Temple's bound by hand for the lowest S level of charges −1, −1, +5 with masses 4, 1, 16

Particles 1, 2 and 3 have charges −1, −1, +5 and masses 4, 1, 16, and move in continuous space. With ħ = 1,
H = p₁²/8 + p₂²/2 + p₃²/32 − 5/r₁ − 5/r₂ + 1/r₁₂,
where r₁ and r₂ are measured from particle 3 and p₃ = −p₁ − p₂.
The S sector has L = 0 and even parity. Its continuum starts at E∞ = −40, the 1s energy of the pair (1, 3), whose reduced mass is 3.2. Enclose its lowest level E₁ with a single exponential, relative to the binding energy B = E∞ − E₁.

Bounds are rounded outwards (lower ones down, upper ones up). Gaps and the final percentages come from the printed numbers.

Removing the recoil. Particle 3's kinetic energy and a share of particle 1's attraction form a hydrogenic problem, so p₃²/32 − 1/r₁ ≥ −16 × 1²/2. That leaves an atom with a fixed centre:
H ≥ H′ = p₁²/8 + p₂²/2 − 4/r₁ − 5/r₂ + 1/r₁₂ − 8

The next level. Removing the positive term 1/r₁₂ lowers the first levels to −52.5 (1s1s), −43.125 (1s2s) and −41.388… (1s3s). On 1s1s and 1s2s, r₁₂ has the matrix D ≈ [0.3180, −0.1082; −0.1082, 1.205], and by Cauchy–Schwarz 1/r₁₂ is at least the operator that is D⁻¹ on them and 0 elsewhere (Bazley's projection). Adding D⁻¹ to their energies gives [−49.256, 0.291; 0.291, −42.269], with eigenvalues −49.268 and −42.257. 1s3s and the higher states stay put, so, rounding down, E₂ ≥ −42.26. With no level in between, (H − E₁)(H + 42.26) ≥ 0, which is Temple's E₁ ≥ ⟨H⟩ − σ²/(−42.26 − ⟨H⟩) for a state with ⟨H⟩ < −42.26 and variance σ².

An uncorrelated function. Take φ = exp(−16r₁ − 4.2r₂), with θᵢ the angle at particle i:
Hφ/φ = −49.37125 − 0.5375/r₂ + 1/r₁₂ − 4.2 cos θ₃.
Here ⟨1/r₂⟩ = 4.2, ⟨1/r₁₂⟩ ≈ 3.8746 and ⟨cos θ₃⟩ = 0, so ⟨H⟩ ≈ −49.3713 − 2.2575 + 3.8746 = −47.7542, which rounds up to −47.754. Also ⟨1/r₁₂²⟩ ≈ 27.387, ⟨1/r₂²⟩ = 35.28, ⟨1/(r₂r₁₂)⟩ ≈ 25.039, ⟨cos² θ₃⟩ = 1/3 and ⟨cos θ₃/r₁₂⟩ ≈ 0.54788. The covariances of 1/r₂, 1/r₁₂ and cos θ₃ are
[17.640, 8.7657, 0; 8.7657, 12.374, 0.54788; 0, 0.54788, 0.33333].
Weighted by the coefficients in Hφ/φ, the diagonal gives 5.096 + 12.374 + 5.880 and the cross terms −14.025, so σ² ≈ 9.325. Subtracting 9.325/5.494 gives −49.452 ≤ E₁ ≤ −47.754.

A correlated function. Take φ = exp(−16r₁ − 4.2r₂ + 0.15r₁₂):
Hφ/φ ≈ −49.3853 − 0.5375/r₂ + 0.8125/r₁₂ + 0.6 cos θ₁ + 0.63 cos θ₂ − 4.2 cos θ₃.
Here ⟨1/r₂⟩ ≈ 4.0610, ⟨1/r₁₂⟩ ≈ 3.7415, ⟨cos θ₁⟩ ≈ 0.24322, ⟨cos θ₂⟩ ≈ 0.92655 and ⟨cos θ₃⟩ ≈ −0.0086864, so ⟨H⟩ ≈ −49.3853 − 2.1828 + 3.0400 + 0.1459 + 0.5837 + 0.0365 = −47.762. The covariances of 1/r₂, 1/r₁₂, cos θ₁, cos θ₂ and cos θ₃ are
[16.60, 8.324, 0.5202, −0.3726, 0.003493; 8.324, 11.52, −0.07738, −0.2948, 0.5202; 0.5202, −0.07738, 0.3165, −0.01842, −0.2910; −0.3726, −0.2948, −0.01842, 0.03078, −0.02329; 0.003493, 0.5202, −0.2910, −0.02329, 0.3329].
Weighted by the coefficients in Hφ/φ, the diagonal gives 4.80 + 7.61 + 0.11 + 0.01 + 5.87 and the cross terms −9.69, so σ² ≈ 8.71. Subtracting 8.71/5.502 gives −49.346 ≤ E₁ ≤ −47.762.

For scale, a separate calculation with 91 Hylleraas terms gives −47.84156 ≤ E₁ ≤ −47.84125, whose upper end gives B ≈ 7.84. These are several choices of exp(−αr₁ − βr₂ + γr₁₂), some tuned on a coarse grid:
choice | α, β, γ | E₁ ≤ | σ² | E₁ ≥ | gap/B
hydrogenic | 16, 80/17, 0 | −47.489 | 16.16 | −50.580 | 0.39
tuned for ⟨H⟩ at γ = 0 | 16, 4, 0 | −47.788 | 9.395 | −49.488 | 0.22
tuned for Temple at γ = 0 | 16, 4.2, 0 | −47.754 | 9.325 | −49.452 | 0.22
tuned for ⟨H⟩ | 15.8, 3.8, −0.2 | −47.801 | 12.813 | −50.114 | 0.30
tuned for Temple | 16, 4.2, 0.15 | −47.762 | 8.71 | −49.346 | 0.20
exact cusps | 16, 80/17, 0.8 | −47.569 | 19.97 | −51.331 | 0.48

One more term, ψ = (1 + t f) exp(−16r₁ − 4.2r₂ + 0.15r₁₂), with t chosen for the lower bound:
f | t | E₁ ≤ | σ² | E₁ ≥ | gap/B
r₁₂² | −0.42 | −47.682 | 7.32 | −49.033 | 0.17
r₁r₂ cos θ₃ | 1.4 | −47.821 | 4.486 | −48.628 | 0.10
r₂² | 1.3 | −47.503 | 8.03 | −49.035 | 0.20
The table leaves out f = r₁₂, (r₁ − r₂)², r₁r₂, r₁, r₂ and (r₁₂ − r₂), each of which removes under 3% of the lower bound's error. For f = r₁r₂ cos θ₃, in Lehmann's form, E₁ ≥ −42.26 + ‖(H + 42.26)ψ‖²/⟨ψ|H + 42.26|ψ⟩ ≈ −42.26 − (38.9848 − 4.96052t + 1.72610t²)/(5.50201 + 0.0863655t − 0.0307080t²), which at t = 1.4 is at least −48.628.

Measured from −47.84125, that function's upper bound is 0.26% of B higher and its lower bound 10% lower, against 59% without repulsion. Bazley's small matrix itself gives E₁ ≥ −49.27, which is 18% lower.